A Landau-level droplet of five bosons at L = 14 with V₀ and V₂ repulsion: bounds from smaller clusters

Five bosons in the plane are restricted to one Landau level, with orbitals of angular momentum 0, 1, 2, … and total angular momentum L = 14, which leaves 70 states. A pair of relative angular momentum m (even) has the energy V_m = 1 at m = 0, 0.25 at m = 2 and 0 beyond. Bound the least interaction energy E.

Bounds are rounded outwards (lower ones down, upper ones up), the certificate's constant down, and the first term of each S(x) up. Gaps come from the printed numbers.

The energy is Σ V_m n_m, where n_m ≥ 0 is the mean number of pairs with that m, so conditions on the n_m bound it from below. The m of the 10 pairs sum to 5/2 times the part of L that isn't in the centre of mass, so Σ m n_m ≤ 5·14/2 = 35, a mean m ≤ 7/2. The optimum, on the convex hull of V_m, is n₂ = 2.5 and n₄ = 7.5, with V₂ = 0.25 and V₄ = 0, so E ≥ 2.5·0.25 + 7.5·0 → 0.62.

The guiding-centre structure factor at wave number √x is a mean square. Averaged over directions, that says S(x) = 2.5 exp(x/2) + Σ n_m L_m(x) ≥ 0, with Laguerre's L_m. With the first term rounded up, that optimum has S(1) ≈ 4.13 + 2.5·(−0.500) + 7.5·(−0.625) ≈ −1.8. Imposing it at 19 points up to x = 5 gives 1.36, at n₀ ≈ 0.962, n₂ ≈ 1.60, n₄ ≈ 7.09 and n₁₀ ≈ 0.342 (rounded afterwards). The rounded certificate is V_m ≥ 0.5369 − 0.0636 m + 0.326 L_m(0.8) + 0.137 L_m(1) for m = 0, 2, …, 14, so E ≥ 10·0.5369 − 0.0636·35 − 0.326·3.73 − 0.137·4.13 ≥ 1.36.

Clusters give another bound. Let e_k(M) be the least energy of k particles with angular momentum M. Any k of the five have the same energy per pair as the whole, and a mean internal M ≤ 14(k − 1)/4, so the lower convex hull of e_k over all M ≤ 14 bounds that energy. Only M near the mean are listed, but the hull also takes in the others, bounded by diagonalization or by the hull for k − 1.
k = 3, mean M ≤ 7: for M = 2 to 12, e₃ ≥ 1.875, 1.3125, 1.3125, 1.0312, 0.4367, 0.4367, 0.4367, 0.104, 0.104, 0.104, 0. The hull rests on M = 6 and 9, so E ≥ (10/3)·[(2/3)·0.4367 + (1/3)·0.104] ≥ 1.08.
k = 4, mean M ≤ 21/2: for M = 6 to 14, e₄ ≥ 2.2544, 1.9634, 1.4992, 1.4992, 1.3374, 1.2093, 0.6725, 0.6725, 0.6315. The hull rests on M = 8 and 12, so E ≥ (10/6)·[(3/8)·1.4992 + (5/8)·0.6725] ≥ 1.63.

From above, the best single configuration, in the orbitals 0² 2¹ 6² (exponents are occupations), has n₀, n₂, …, n₁₄ ≈ 2.79, 3.25, 2.60, 0.47, 0.54, 0.12, 0.23, 0 and, from all its unrounded n_m, E ≤ 3.61. Diagonalization gives 1.37, 3.20, 3.18, 1.35, 0.63, 0.20, 0.05, 0.001 and E ≤ 2.18.
bound | largest matrix | E ≥ | gap/2.18 | time
pairs | 1 | 0.62 | 72% | –
pairs and S(x) | 1 | 1.36 | 38% | 2 ms
k = 3 | 19 | 1.08 | 50% | 10 ms
k = 4 | 47 | 1.63 | 25% | 10 ms

For L = 11 to 16, the best of these methods, rerun at each L, put E in [2.45, 2.98], [2.15, 2.54], [1.89, 2.28], [1.63, 2.18], [1.37, 1.78], [1.12, 1.70].